First stop band for sound in a laminate of three layers

Longitudinal waves cross an infinite laminate of period 1, obeying −(p u′)′ = λ w u with λ = (2πν)². Its layers have thicknesses d = 0.1, 0.3 and 0.6, moduli p = 1, 5 and 4, and densities w = 8, 12 and 1.5. Bound the frequencies ν₁ and ν₂ at the edges of the first gap.

Bounds are rounded outwards (lower ones down, upper ones up). Percentages come from the printed numbers, and those after “at least” are rounded down.

The edges are the two lowest antiperiodic eigenvalues λⱼ = 1/xⱼ, and by Hadamard's theorem the period's transfer matrix has (2 + tr T)/4 = Π(1 − λxⱼ). A layer with r = d/p, m = wd and φ² = λrm multiplies (u, pu′) by [[cos φ, r sin φ/φ], [−λm sin φ/φ, cos φ]]. The running product T is a power series with exact rational coefficients, shown here cut short and rounded:

through layer | r | m | T₁₁ | T₁₂ | T₂₁ | T₂₂
1 | 0.1 | 0.8 | 1 − 0.04λ + 0.00026667λ² | 0.1 − 0.0013333λ | −0.8λ + 0.010667λ² | 1 − 0.04λ + 0.00026667λ²
2 | 0.06 | 3.6 | 1 − 0.196λ + 0.0088987λ² | 0.16 − 0.016693λ | −4.4λ + 0.37067λ² | 1 − 0.508λ + 0.024291λ²
3 | 0.15 | 0.9 | 1 − 0.9235λ + 0.093338λ² | 0.31 − 0.10707λ | −5.3λ + 0.86432λ² | 1 − 0.7195λ + 0.077604λ²

The full, unrounded product has
(2 + tr T)/4 ≈ 1 − 0.41075 λ + 0.0427355 λ² − 0.00176954 λ³ + 3.92744×10⁻⁵ λ⁴ − 5.42501×10⁻⁷ λ⁵ + …

The xⱼ are the Green's operator's eigenvalues, all positive, and Newton's identities give its traces sₙ = Σ xⱼⁿ:
s₁ = Σr Σm/4 = 0.31×5.3/4 = 0.41075
s₂ ≈ 0.41075 s₁ − 0.0427355 × 2 ≈ 0.0832446
s₃ ≈ 0.41075 s₂ − 0.0427355 s₁ + 0.00176954 × 3 ≈ 0.0219477
s₄ ≈ 0.41075 s₃ − 0.0427355 s₂ + 0.00176954 s₁ − 3.92744×10⁻⁵ × 4 ≈ 0.00602726
s₅ ≈ 0.41075 s₄ − 0.0427355 s₃ + 0.00176954 s₂ − 3.92744×10⁻⁵ s₁ + 5.42501×10⁻⁷ × 5 ≈ 0.00167164

Since x₁ ≤ s₁, ν₁ ≥ 0.248 (Lyapunov, Krein). The ratio sₙ/sₙ₋₁ bounds x₁ from below, being a weighted mean of the xⱼ. Likewise the roots of (s₃ − xs₂)(s₅ − xs₄) = (s₄ − xs₃)² are Ritz values, and bound x₁ and x₂ from below. From these s₂ to s₅, x² − 0.34292x + 0.018008 ≈ 0, so x₁ ≥ 0.27818 and x₂ ≥ 0.0647. Each leaves less of s₅ for the other: x₁⁵ + x₂⁵ ≤ s₅, with x₂ ≤ x₁, gives x₁ ≤ 0.27834 and x₂ ≤ 0.0898. The exact traces confirm all four. Without rounding, in terms of ν = 1/(2π√x), and ending at other traces, against a true gap of about 0.2884 (uncertified, from the roots of 2 + tr T):

last trace | ν₁ | ν₂ | share of the gap proved
1 | ≥ 0.248 | ≥ 0.351 | none
2 | [0.296, 0.354] | ≥ 0.352 | none
3 | [0.3007, 0.3100] | ≥ 0.406 | 33.3%
4 | [0.3015, 0.3028] | [0.461, 0.854] | 54.9%
5 | [0.301672, 0.301754] | [0.533, 0.626] | 80.2%
6 | [0.3016876, 0.3016921] | [0.572, 0.597] | 93.7%
7 | [0.3016885, 0.3016889] | [0.5860, 0.5914] | 98.6%
8 | [0.3016886, 0.3016887] | [0.5891, 0.5904] | 99.7%
9 | [0.3016886, 0.3016887] | [0.58985, 0.59011] | 99.9%

Nine traces take 13 ms and forbid 0.3016887 < ν < 0.58985, a band 65% as wide as its central frequency. By their upper bounds, the two edges supply at least 67% and 17% of s₁, and 98% and 1.7% of s₃. The travel time is Σ√(rm) ≈ 0.283 + 0.465 + 0.367, so Bragg's condition gives ν ≈ 0.448, inside the gap.